Building the Kantorovich potential of three electrons on 9 sites of a square lattice

A finite lattice model has three electrons, at most one per site. The sites are A (0,0), B (1,0), C (0,1), D (1,1), E (2,1), F (0,2), G (1,2), H (2,2), J (2,3):

  A B
  C D E
  F G H
      J

The screened pair energy 100 exp(−r/5)/r is rounded to w = 82, 53, 34, 29, 20, 17, 13 at squared distances r² = 1, 2, 4, 5, 8, 10, 13. The mean occupations are ρ = A 0.1, B 0.2, C 0.2, D 0.6, E 0.4, F 0.2, G 0.4, H 0.6, J 0.3. A plan is a mixture of configurations (lists of occupied sites) with these means, and V is the least mean repulsion of any plan. No quantum state with these occupations has less.

The pair energies are
   B  C  D  E  F  G  H  J
A 82 82 53 29 34 29 20 13
B    53 82 53 29 34 29 17
C       82 34 82 53 29 20
D          82 53 82 53 29
E             29 53 82 34
F                82 34 29
G                   82 53
H                      82

Given any potential u on the sites, call a configuration's repulsion minus its sum of u its net energy. If c is the lowest of the 84 net energies, averaging gives V ≥ c + Σ u_i ρ_i. Start from the Hartree potential Σ_{j≠i} w_ij ρ_j, rounded: u = A 111, B 131, C 143, D 155, E 156, F 131, G 172, H 142, J 116. The lowest is CEG, with c = 140 − 143 − 156 − 172 = −331, so V ≥ −331 + 436.3 = 105.3.

If every lowest configuration has at most k electrons in a set S, but ρ(S) > k, raising u on S by δ gains δ(ρ(S) − k), until a fuller configuration ties. Each step scans many sets for an S with a large gain. It lists the configurations that are lowest, then one that ties with them soonest and its present net energy. A site written twice counts double, and is raised by 2δ.
1. S = D has ρ = 0.6 but gets none from CEG. DFJ has 1 there, at 111 − 155 − 131 − 116 = −291, so δ = 40. Now u = (111, 131, 143, 195, 156, 131, 172, 142, 116), c = −331, V ≥ 129.3.
2. S = BDEGHJ has ρ = 2.5 but gets 2 from CEG, DFJ. DEJ has 3 there, at 145 − 195 − 156 − 116 = −322, so δ = 9. Now u = (111, 140, 143, 204, 165, 131, 181, 151, 125), c = −349, V ≥ 133.8.
3. S = ABH has ρ = 0.9 but gets none from CEG, DEJ, DFJ. AEG has 1 there, at 111 − 111 − 165 − 181 = −346, so δ = 3. Now u = (114, 143, 143, 204, 165, 131, 181, 154, 125), c = −349, V ≥ 136.5.
4. S = BCHJ has ρ = 1.3 but gets at most 1 from AEG, BEG, CEG, DEJ, DFH, DFJ. BGJ has 2 there, at 104 − 143 − 181 − 125 = −345, so δ = 4. Now u = (114, 147, 147, 204, 165, 131, 181, 158, 129), c = −353, V ≥ 137.7.
5. S = AEH has ρ = 1.1 but gets at most 1 from BEG, BGJ, CEG, CEJ, DEJ, DFH, DFJ. ADH has 2 there, at 126 − 114 − 204 − 158 = −350, so δ = 3. Now u = (117, 147, 147, 204, 168, 131, 181, 161, 129), c = −356, V ≥ 138.
6. S = GHJ has ρ = 1.3 but gets 1 from ADH, BEG, CEG, CEJ, DEJ, DFH. BGJ has 2 there, at 104 − 147 − 181 − 129 = −353, so δ = 3. Now u = (117, 147, 147, 204, 168, 131, 184, 164, 132), c = −359, V ≥ 138.9.
7. S = CDGHJ has ρ = 2.1 but gets at most 2 from ADH, BEG, BGJ, CEG, CEJ, DEJ, DFH. DGJ has 3 there, at 164 − 204 − 184 − 132 = −356, so δ = 3. Now u = (117, 147, 150, 207, 168, 131, 187, 167, 135), c = −365, V ≥ 139.2.
8. S = BEH has ρ = 1.2 but gets at most 1 from ADH, BGJ, CEG, CEJ, DEJ, DFH, DGJ. BEG has 2 there, at 140 − 147 − 168 − 187 = −362, so δ = 3. Now u = (117, 150, 150, 207, 171, 131, 187, 170, 135), c = −368, V ≥ 139.8.
9. S = CDGHJ has ρ = 2.1 but gets at most 2 from ADH, BEG, BGJ, CEG, CEJ, DEJ, DFH. DGJ has 3 there, at 164 − 207 − 187 − 135 = −365, so δ = 3. Now u = (117, 150, 153, 210, 171, 131, 190, 173, 138), c = −374, V ≥ 140.1.
10. S = BEH has ρ = 1.2 but gets at most 1 from ADH, BGJ, CEG, CEJ, DEJ, DFH, DGJ. BEG has 2 there, at 140 − 150 − 171 − 190 = −371, so δ = 3. Now u = (117, 153, 153, 210, 174, 131, 190, 176, 138), c = −377, V ≥ 140.7.
11. S = CDGHJ has ρ = 2.1 but gets at most 2 from ADH, BEG, BGJ, CEG, CEJ, DEJ, DFH. CDH has 3 there, at 164 − 153 − 210 − 176 = −375, so δ = 2. Now u = (117, 153, 155, 212, 174, 131, 192, 178, 140), c = −381, V ≥ 140.9.
12. S = BEH has ρ = 1.2 but gets 1 from ADH, BGJ, CDH, CEG, CEJ, DEJ, DFH. BDH has 2 there, at 164 − 153 − 212 − 178 = −379, so δ = 2. Now u = (117, 155, 155, 212, 176, 131, 192, 180, 140), c = −383, V ≥ 141.3.
13. S = EGHHJ has ρ = 2.3 but gets 2 from ADH, BDH, BEG, BGJ, CDH, CEG, CEJ, DEJ, DFH. BGH has 3 there, at 145 − 155 − 192 − 180 = −382, so δ = 1. Now u = (117, 155, 155, 212, 177, 131, 193, 182, 141), c = −385, V ≥ 141.6.
14. S = ACDEFGGHHJJ has ρ = 4.1 but gets at most 4 from ADH, BDH, BEG, BGH, BGJ, CDH, CEG, CEJ, DEJ, DFH. DGJ has 5 there, at 164 − 212 − 193 − 141 = −382, so δ = 3. Now u = (120, 155, 158, 215, 180, 134, 199, 188, 147), c = −397, V ≥ 141.9.

No set is short now, yet the lowest configurations still can't be mixed into ρ. Maximizing over all potentials at once, a linear program, gives u = (120, 144, 158, 215, 191, 134, 210, 210, 158), c = −419 and V ≥ 143. Its lowest configurations do yield a plan, which attains that bound:
probability | configuration | repulsion | sum of u
0.2 | BGH | 34 + 29 + 82 = 145 | 564
0.2 | CEG | 34 + 53 + 53 = 140 | 559
0.2 | DEJ | 82 + 29 + 34 = 145 | 564
0.2 | DFH | 53 + 53 + 34 = 140 | 559
0.1 | ADH | 53 + 20 + 53 = 126 | 545
0.1 | DHJ | 53 + 29 + 82 = 164 | 583
Hence V = 0.2·145 + 0.2·140 + 0.2·145 + 0.2·140 + 0.1·126 + 0.1·164 = 143, which is 75.15 below the mean field, Σ_{i<j} w_ij ρ_i ρ_j = 218.15. Relative to that 75.15, the gap was 50% initially, 8.6% after step 3, 5.1% after step 7, 2.8% after step 11 and 1.5% after step 14.

Other starting points would have given:
trial potential | u, rounded | lowest | V ≥ | gap
zero | 0, 0, 0, 0, 0, 0, 0, 0, 0 | BFJ | 75 | 90%
the Fermi–Amaldi potential, 2/3 of Σ_{j≠i} w_ij ρ_j | 74, 87, 95, 103, 104, 87, 115, 95, 77 | CEJ | 102.7 | 54%
the potential of ρ less the one unit of charge nearest the site (its own first) | 51, 68, 77, 122, 107, 71, 123, 110, 61 | AEG | 127.8 | 20%